Exact dimer ground states of a spin-½ chain with two dimers per cell

Each cell n ∈ ℤ has spins aₙ, bₙ, cₙ and dₙ of length ½ (ħ = 1), in that order. With Tₙ = aₙ + bₙ and Uₙ = cₙ + dₙ,

H = D + λV, D = Σₙ [0.5 Tₙ² + 0.5 Uₙ²], V = Σₙ [cₙ·Tₙ + 2 bₙ·Uₙ − aₙ₊₁·Uₙ + bₙ₊₁·Uₙ].

Singlets on these dimers have energy 0. Bracket the range −λ₋ ≤ λ ≤ λ₊ in which no state is lower.

Bounds are rounded outwards (lower ones down, upper ones up), but values after ≈ are rounded to the nearest. Percentages come from the printed bounds.

If C is a spin, or a sum of spins, outside a dimer of total spin T, and has length at most ℓ, then −r T²/2 ≤ C·T ≤ ℓ T²/2, with r = 1 for ℓ = ½ and ℓ + 1 otherwise, the triplet being the worst case. H ≥ 0 as long as each dimer's term in D pays for its terms in λV.

For λ > 0, the terms of V, grouped by dimer, obey cₙ·Tₙ ≥ −Tₙ²/2 and (bₙ + bₙ₊₁)·Uₙ + bₙ·Uₙ − aₙ₊₁·Uₙ ≥ −(2 + 1 + 1/2) Uₙ²/2, so λ₊ ≥ 2/7. H is also the sum of the translates of

0.5 T₂² + 0.09 U₁² + 0.41 U₂² + λ[c₂·T₂ + 2 b₂·U₂ − 0.02 a₂·U₁ − 0.98 a₃·U₂ + b₂·U₁],

which on c₁…a₃ first turns negative at |λ| = 0.5169 for total spin ½, 0.4888 for 3/2 and 0.4898 for 5/2 (and no sooner for any other), so λ₊ ≥ 0.488.

Any state with ⟨λV⟩ < 0 wins once |λ| > ⟨D⟩/|⟨V⟩|. Trial states that gained little or nothing are left out. As a product state that repeats every two cells, couple b₁ with c₁ to a singlet, so that ⟨b₁·c₁⟩ = −3/4; likewise c₂ with d₂; couple d₁ + a₂ (spin 1) with b₂ to total spin ½, pointing up, so that, for example, ⟨d₁·b₂⟩ = −1/2, ⟨dᶻ₁⟩ = 1/3 and ⟨bᶻ₂⟩ = −1/6; point a₁ up. Per cell this has ⟨D⟩ = 7/8 and ⟨V⟩ = −3/2, so λ₊ ≤ 7/12 ≈ 0.5833. The best state of a finite run, with singlets elsewhere, gives λ₊ ≤ 0.5122 on a₁…b₂ (total spin 1), 0.5074 on a₁…d₂ (1), 0.5062 on a₁…b₃ (1) and 0.5048 on a₁…d₃ (2). Matrix-product states of bond dimension χ give λ₊ ≤ 1.4435/2.8942 ≤ 0.4988 (χ = 4) and 1.4079/2.8299 ≤ 0.4976 (χ = 8). The shares printed above for c₁…a₃ are rounded, so its optimized bound below is higher. Sharing each term among its copies in a cluster, equally or optimally, gives these lower bounds on λ₊:

best cluster tried of each length | equal shares | optimized | short of 0.4976 by | time
c₁…d₂ | 0.434 | 0.481 | 3.3% | 0.03 s
c₁…a₃ | 0.394 | 0.4898 | 1.6% | 0.04 s
b₁…a₃ | 0.365 | 0.4908 | 1.4% | 0.05 s
a₁…a₃ | 0.418 | 0.4919 | 1.1% | 0.1 s
c₁…d₃ | 0.401 | 0.4929 | 0.94% | 0.2 s
c₁…a₄ | 0.419 | 0.4944 | 0.64% | 0.7 s
b₁…a₄ | 0.377 | 0.4947 | 0.58% | 4 s

So 0.4947 ≤ λ₊ ≤ 0.4976. The lower bound comes from the row b₁…a₄, and the upper from the state with χ = 8, by separate certificates that are not printed.

For λ < 0, the terms of −V, grouped by dimer, obey −cₙ·Tₙ ≥ −(1/2) Tₙ²/2 and aₙ₊₁·Uₙ − (bₙ + bₙ₊₁)·Uₙ − bₙ·Uₙ ≥ −(1 + 1 + 1/2) Uₙ²/2, so λ₋ ≥ 2/5. H is also the sum of the translates of

0.5 T₂² + 0.25 U₁² + 0.25 U₂² + λ[c₂·T₂ + 2 b₂·U₂ − a₂·U₁ + b₂·U₁],

which on c₁…d₂ first turns negative at |λ| = 5.5760 for total spin 0, 0.5983 for 1, 0.5812 for 2 and 1.3333 for 3, so λ₋ ≥ 0.581.

As a product state that repeats every cell, couple d₁ + b₂ (spin 1) with a₂ to total spin ½, pointing up, so that, for example, ⟨d₁·a₂⟩ = −1/2, ⟨dᶻ₁⟩ = 1/3 and ⟨aᶻ₂⟩ = −1/6; point c₁ up. Per cell this has ⟨D⟩ = 7/6 and ⟨V⟩ = 59/36, so λ₋ ≤ 42/59 ≈ 0.7119. Finite runs give λ₋ ≤ 0.6949 on a₁…b₂ (total spin 1), 0.6861 on a₁…d₂ (1), 0.6454 on a₁…b₃ (2) and 0.6419 on a₁…d₃ (2). Matrix-product states give λ₋ ≤ 1.3975/2.3202 ≤ 0.6024 (χ = 4) and 1.3531/2.2565 ≤ 0.5997 (χ = 8). Clusters give these lower bounds on λ₋:

best cluster tried of each length | equal shares | optimized | short of 0.5997 by | time
c₁…d₂ | 0.581 | 0.581 | 3.1% | 0.03 s
c₁…a₃ | 0.499 | 0.583 | 2.8% | 0.04 s
c₁…b₃ | 0.479 | 0.5911 | 1.4% | 0.06 s
c₁…c₃ | 0.475 | 0.5916 | 1.4% | 0.09 s
a₁…b₃ | 0.580 | 0.5946 | 0.85% | 0.2 s
a₁…c₃ | 0.578 | 0.5948 | 0.82% | 0.9 s
c₁…b₄ | 0.530 | 0.5961 | 0.60% | 4 s

So 0.5961 ≤ λ₋ ≤ 0.5997. The lower bound comes from the row c₁…b₄, and the upper from the state with χ = 8, by separate certificates that are not printed.